Matching powers in a factorization for a four-term power-law potential in three dimensions

(a) A particle in three dimensions has H = −∇² + V with V = r⁴ + r² − 10r − 7/(2r) (ħ²/2m = 1). E₀ is its lowest energy with angular momentum ℓ = 3. Choose the factorization so as to cancel as much of V as possible. Does it give E₀ exactly?
(b) As in (a), with V = 4r⁴ + 2r² − 20r − 7/(2r).

Bounds are rounded outwards (lower ones down, upper ones up). Gaps and percentages come from the rounded numbers as printed.

(a) Writing ψ = r³Yf(r), with Y a spherical harmonic, makes f a radial function in 9 dimensions, with ∇²f = f″ + 8f′/r and weight r⁸.

For real W(r), integrating ‖f′ + Wf‖² by parts gives H = A†A + U, with A = d/dr + W and U = V + div W − W², where div W = W′ + 8W/r (it is enough to treat f that vanish near r = 0). As A†A ≥ 0, E₀ ≥ inf U, and a number lies under U if the difference can be written with no negative term. Take W = ar² + br + k, and cancel the coefficients in U of
  r⁴: 1 − a² = 0, take a = 1
  r³: −2ab = −2b = 0, so b = 0
  r²: −2ak − b² + 1 = 1 − 2k = 0, so k = 1/2

With W = r² + 1/2,
  div W = 10r + 4/r and W² = r⁴ + r² + 1/4
  U = 1/(2r) − 1/4
  r(U + 1/4) = 1/2 ≥ 0
so E₀ ≥ −1/4 = −0.25, though not with equality, as U isn't constant.

It pays to cancel less. For W = r² + 12/25,
  div W = 10r + 96/(25r) and W² = r⁴ + 24r²/25 + 144/625
  U = r²/25 − 144/625 + 17/(50r)
  r(U − 48/625) = r³/25 − 192r/625 + 17/50 = (r − 8/5)²(r/25 + 16/125) + 77/6250 ≥ 0
so E₀ ≥ 48/625 > 0.076.

Upper bound. The mean energy of any trial state is at least E₀. The state f = e^(−a²r²/2) has ⟨rⁿ⁺²⟩/⟨rⁿ⟩ = (n + 9)/(2a²) and ⟨r⟩ = 128/(35√π·a), and kinetic energy 9a²/2. So ⟨H⟩ = 9a²/2 + 99/(4a⁴) + 9/(2a²) − 256/(7√π·a) − 16a/(5√π), which has a minimum near a = 1.41, and a = 7/5 gives E₀ ≤ 441/50 + 61875/9604 + 225/98 − 1280/(49√π) − 112/(25√π) < 0.293.

So 0.076 ≤ E₀ ≤ 0.293, a gap of 2.5% of the kinetic energy (8.82). Numerically (uncertified) E₀ ≈ 0.1019. On the same scale the lower bounds −0.250 and 0.076 miss it by 4.0% and 0.29%, and the upper by 2.2%.

(b) Take W = ar² + br + k, and cancel the coefficients in U of
  r⁴: 4 − a² = 0, take a = 2
  r³: −2ab = −4b = 0, so b = 0
  r²: −2ak − b² + 2 = 2 − 4k = 0, so k = 1/2

With W = 2r² + 1/2,
  div W = 20r + 4/r and W² = 4r⁴ + 2r² + 1/4
  U = 1/(2r) − 1/4
  r(U + 1/4) = 1/2 ≥ 0
so E₀ ≥ −1/4 = −0.25, though not with equality, as U isn't constant.

It pays to cancel less. For W = 2r² + 19/40,
  div W = 20r + 19/(5r) and W² = 4r⁴ + 19r²/10 + 361/1600
  U = r²/10 − 361/1600 + 3/(10r)
  r(U − 3/20) = r³/10 − 601r/1600 + 3/10 = (1/10)r(r − 1)² + (1/5)(r − 6/5)² + 7r/1600 + 3/250 ≥ 0
so E₀ ≥ 3/20 = 0.15.

Upper bound. The state f = e^(−a²r²/2) has ⟨rⁿ⁺²⟩/⟨rⁿ⟩ = (n + 9)/(2a²) and ⟨r⟩ = 128/(35√π·a), and kinetic energy 9a²/2. So ⟨H⟩ = 9a²/2 + 99/a⁴ + 9/a² − 512/(7√π·a) − 16a/(5√π), which has a minimum near a = 1.75, and a = 9/5 gives E₀ ≤ 729/50 + 6875/729 + 25/9 − 2560/(63√π) − 144/(25√π) < 0.62.

So 0.15 ≤ E₀ ≤ 0.62, a gap of 3.4% of the kinetic energy (13.7). Numerically (uncertified) E₀ ≈ 0.187. On the same scale the lower bounds −0.25 and 0.15 miss it by 3.2% and 0.27%, and the upper by 3.2%.